A quantum dot of 14 unit cubes in two layers

Layer 1:
· · · ·
A B C ·
D E F ·

Layer 2:
G · · ·
H I J K
· L M N

Layers are stacked along z, with x to the right and y up the page. Bound the lowest eigenvalue λ of the continuum −∇² in the union of A to N, with ψ = 0 on its surface. How much does λ rise when one cube is removed?

Bounds, including those on each rise, are rounded outwards (lower ones down, upper ones up). Gaps and rises come from the printed bounds.

Enlarging the dot lowers λ, so the enclosing 4×3×2 box gives λ ≥ π²(1/16 + 1/9 + 1/4) ≥ 4.180. The ball of the same volume 14, with a radius just under 1.4952, lies lower too (Faber–Krahn), so λ ≥ π²/1.4952² ≥ 4.414. Along a wall-to-wall chord of length ℓ, the kinetic energy is at least π²/ℓ² per unit probability. Summed over the axis-parallel chords through a point, 1/ℓ² is 1/16 + 1/4 + 1/4 = 9/16 in H, I and J; 1/9 + 1/4 + 1/4 = 11/18 in A, B, C, E, F, L and M; 1/16 + 1/4 + 1 = 21/16 in K; 1/9 + 1/4 + 1 = 49/36 in D and N; 1/4 + 1 + 1 = 9/4 in G. So λ ≥ 9π²/16 ≥ 5.551.

A plane section, which costs at least its own lowest level (certified separately), can replace two of the chords. Each cube then pays for its section and for the chord normal to it.

normal | sections and their lower bounds | a cheapest cube | λ ≥
x | BEIL, CFJM 4.93; ADGH 8.58; KN 12.33 | I: 4.93 + π²/16 | 5.54
y | ABCHIJK 3.49; DEFLMN 4.49; G 19.73 | A: 3.49 + π²/4 | 5.95
z | GHIJKLMN 3.49; ABCDEF 3.56 | H: 3.49 + π²/4 | 5.95

The inscribed 2×2×2 box BCEFIJLM gives λ ≤ 3π²/4 ≤ 7.403. A better trial state mixes the normalized ground states of four boxes, each extended by zero: u₁ on BCEFIJLM (2×2×2, level 7.403), u₂ on ABCDEF (3×2×1, level 13.44), u₃ on ABCHIJ (3×1×2, level 13.44) and u₄ on IJKLMN (3×2×1, level 13.44). Where they overlap, (∫uᵢuⱼ, ∫∇uᵢ·∇uⱼ) is (0.486, 2.94) for u₁u₂, u₁u₃ and u₁u₄; (0.360, 2.18) for u₂u₃; (0.219, 1.11) for u₃u₄. These are rounded to the safe side, and ψ = 10u₁ + u₂ + u₃ + u₄ has ∫ψ² ≥ 133.318 and ∫|∇ψ|² ≤ 963.6, so λ ≤ 7.228.

Hersch's method gives each shared face its own number p, and adds p∫ψ² over that face to the energy on one side and −p∫ψ² on the other, which changes nothing in total. Each cube then separates into intervals with these Robin coefficients at their ends (∞ at walls), and λ is at least the lowest cube's level. The table gives each interval's two coefficients and its ground state, with rounded constants and coordinates measured within the cube, and adds up the exact levels, each rounded down.

cube | x ends: ground state | y | z | level ≥
A | (∞, −1.2): sinh(0.790x) | (1, ∞): sin(2.03(1−y)) | (∞, 0.3): sin(1.74z) | −0.63 + 4.11 + 3.03 = 6.51
B | (1.2, 0.2): cos(1.04x − 0.85) | (0.1, ∞): sin(1.63(1−y)) | (∞, 0.1): sin(1.63z) | 1.09 + 2.66 + 2.66 = 6.41
C | (−0.2, ∞): sin(1.43(1−x)) | (0, ∞): cos(πy/2) | (∞, −0.2): sin(1.43z) | 2.05 + 2.46 + 2.05 = 6.56
D | (∞, −1.9): sinh(1.80x) | (∞, −1): y | (∞, ∞): sin(πz) | −3.24 + 9.86 = 6.62
E | (1.9, 0.1): sin(1.12x + 0.53) | (∞, −0.1): sin(1.50y) | (∞, 0.3): sin(1.74z) | 1.26 + 2.26 + 3.03 = 6.55
F | (−0.1, ∞): sin(1.50(1−x)) | (∞, 0): sin(πy/2) | (∞, −0.3): sin(1.35z) | 2.26 + 2.46 + 1.82 = 6.54
G | (∞, ∞): sin(πx) | (−3.6, ∞): sinh(3.59(1−y)) | (∞, ∞): sin(πz) | 9.86 − 12.93 + 9.86 = 6.79
H | (∞, −1.5): sinh(1.29x) | (∞, 3.6): sin(2.53y) | (−0.3, ∞): sin(1.35(1−z)) | −1.66 + 6.39 + 1.82 = 6.55
I | (1.5, 0.1): cos(1.05x − 0.96) | (0.3, ∞): sin(1.74(1−y)) | (−0.1, ∞): sin(1.50(1−z)) | 1.10 + 3.03 + 2.26 = 6.39
J | (−0.1, 2.4): sin(1.06(1−x) + 0.42) | (0, ∞): cos(πy/2) | (0.2, ∞): sin(1.69(1−z)) | 1.12 + 2.46 + 2.85 = 6.43
K | (−2.4, ∞): sinh(2.36(1−x)) | (0, ∞): cos(πy/2) | (∞, ∞): sin(πz) | −5.56 + 2.46 + 9.86 = 6.76
L | (∞, 0.2): sin(1.69x) | (∞, −0.3): sin(1.35y) | (−0.3, ∞): sin(1.35(1−z)) | 2.85 + 1.82 + 1.82 = 6.49
M | (−0.2, 2.4): sin(0.982(1−x) + 0.39) | (∞, 0): sin(πy/2) | (0.3, ∞): sin(1.74(1−z)) | 0.96 + 2.46 + 3.03 = 6.45
N | (−2.4, ∞): sinh(2.36(1−x)) | (∞, 0): sin(πy/2) | (∞, ∞): sin(πz) | −5.56 + 2.46 + 9.86 = 6.76

Hence λ ≥ 6.39, set by I, which beats the planes' 5.95. Subdividing tightens this. Each row below uses the optimal p on its grid for the lower bound, and Rayleigh–Ritz with piecewise triquadratic functions for the upper one. Graded parts grow as 1:3:5 from both ends.

parts per side | numbers p | functions | lower | upper | gap/upper | time
1 | 21 | 45 | 6.49 | 6.90 | 5.9% | 20 ms
2 equal | 252 | 595 | 6.60 | 6.81 | 3.1% | 70 ms
4 equal | 2352 | 5895 | 6.688 | 6.783 | 1.4% | 1.0 s
4 graded | 2352 | 5895 | 6.712 | 6.777 | 0.96% | 0.9 s
6 graded | 8316 | 21275 | 6.740 | 6.773 | 0.49% | 8.3 s

Removing a cube can only raise λ. The same method encloses the new level, here for seven of the cubes, favouring the well-occupied ones, beside the (uncertified) probability that each held before. Rises are measured from [6.740, 6.773].

removed | probability | lower | upper | rise
B | 15% | 9.44 | 9.69 | 39% to 44%
E | 13% | 9.33 | 9.58 | 37% to 43%
F | 9.9% | 8.74 | 9.01 | 29% to 34%
H, which cuts off G | 0.7% | 6.929 | 6.979 | 2.3% to 3.6%
I | 14% | 9.52 | 9.81 | 40% to 46%
J | 12% | 8.81 | 9.08 | 30% to 35%
L | 11% | 9.35 | 9.63 | 38% to 43%